Can the atom K⁺π⁻ bind an electron?

With rounded mass ratios and Coulomb forces alone, (K⁺, π⁻, e⁻) has masses 966, 273 and 1 and charges 1, −1 and −1. In the 3D continuum (ħ = 1),
H = p₁²/1932 + p₂²/546 + p₃²/2 − 1/r₁₂ − 1/r₁₃ + 1/r₂₃.
E is the bottom of the spectrum at zero total momentum.

Bounds within the proof are rounded outwards (lower ones down, upper ones up), with their coefficients rounded in the safe direction. Percentages come from the printed numbers.

1. Splitting off the atom. The atom's reduced mass is at least 212, so its ground state φ lies at least 79.5 below its other states. Particle 3, at R from the atom's centre of mass, has a reduced mass M < 1 and feels W = 1/r₂₃ − 1/r₁₃. Write ψ = φ·f(R) + χ, with χ orthogonal to φ at each R. The energy above the atom is then χ's part, f's part and their cross term. Without the repulsion, particle 3's kinetic energy and attraction are at least the hydrogenic −M/2. So χ's part is at least 79‖χ‖².

2. The static potential. In φ, particles 1 and 2 form clouds e^(−1932r) and e^(−546r) about the centre of mass, so W averages to (966 + 1/R)e^(−1932R) − (273 + 1/R)e^(−546R). With x = 273R the negative term is x(1 + x)e^(−2x)/(273R²) < 0.3/(273R²), so the average is above −0.0011/R².

3. The coupling. With t = r/R, R²/|R − r|² averages over directions to Σ t^(2ℓ)/(2ℓ + 1) for t < 1, and to Σ t^(−2ℓ−2)/(2ℓ + 1) for t > 1. The ℓ = 0 term is at most 1, and the rest integrate over ln r to Σ 1/(2ℓ(ℓ + 1)) = 1/2. A cloud e^(−2x) has the weight 4x³e^(−2x) ≤ 13.5e^(−3) < 0.68 per unit of ln r. So each term of W has a mean square below (1 + 0.68/2)/R², and, as their signs differ, ⟨W²⟩ < 2.68/R². Using up χ's margin, 2|⟨χ|W|φf⟩| ≤ 79‖χ‖² + 0.0340∫f²/R², since 2.68/79 ≤ 0.0340.

4. Hardy's inequality. The kinetic energy of f is at least ∫f²/(8R²), and 0.0011 + 0.0340 < 1/8. So no state lies below the atom, while spreading f out approaches it.

Result: E is exactly the atom's energy, −966·273/(2·1239) ≈ −106.4, so nothing binds. The proof uses 28.1% of Hardy's term. It would still work for a third particle of mass 3.5, as 0.0011 + 2.68/(79.5 − 3.5/2) ≤ 1/(8·3.5).

Second case. With rounded mass ratios and Coulomb forces alone, (K⁺, π⁻, e⁺) has masses 966, 273 and 1 and charges 1, −1 and 1. In the 3D continuum (ħ = 1),
H = p₁²/1932 + p₂²/546 + p₃²/2 − 1/r₁₂ + 1/r₁₃ − 1/r₂₃.

1. Splitting off the atom. The atom's reduced mass is at least 212, so its ground state φ lies at least 79.5 below its other states. Particle 3, at R from the atom's centre of mass, has a reduced mass M < 1 and feels W = 1/r₁₃ − 1/r₂₃. So χ's part is at least 79‖χ‖².

2. The static potential. In φ, particles 1 and 2 form clouds e^(−1932r) and e^(−546r) about the centre of mass, so W averages to (273 + 1/R)e^(−546R) − (966 + 1/R)e^(−1932R). That's positive, as the attracting cloud is the wider.

3. The coupling. As in the last case.

4. Hardy's inequality. The kinetic energy of f is at least ∫f²/(8R²), and 0.0340 < 1/8.

Result: E is exactly the atom's energy, −966·273/(2·1239) ≈ −106.4, so nothing binds. The proof uses 27.2% of Hardy's term. It would still work for a third particle of mass 3.6, as 2.68/(79.5 − 3.6/2) ≤ 1/(8·3.6).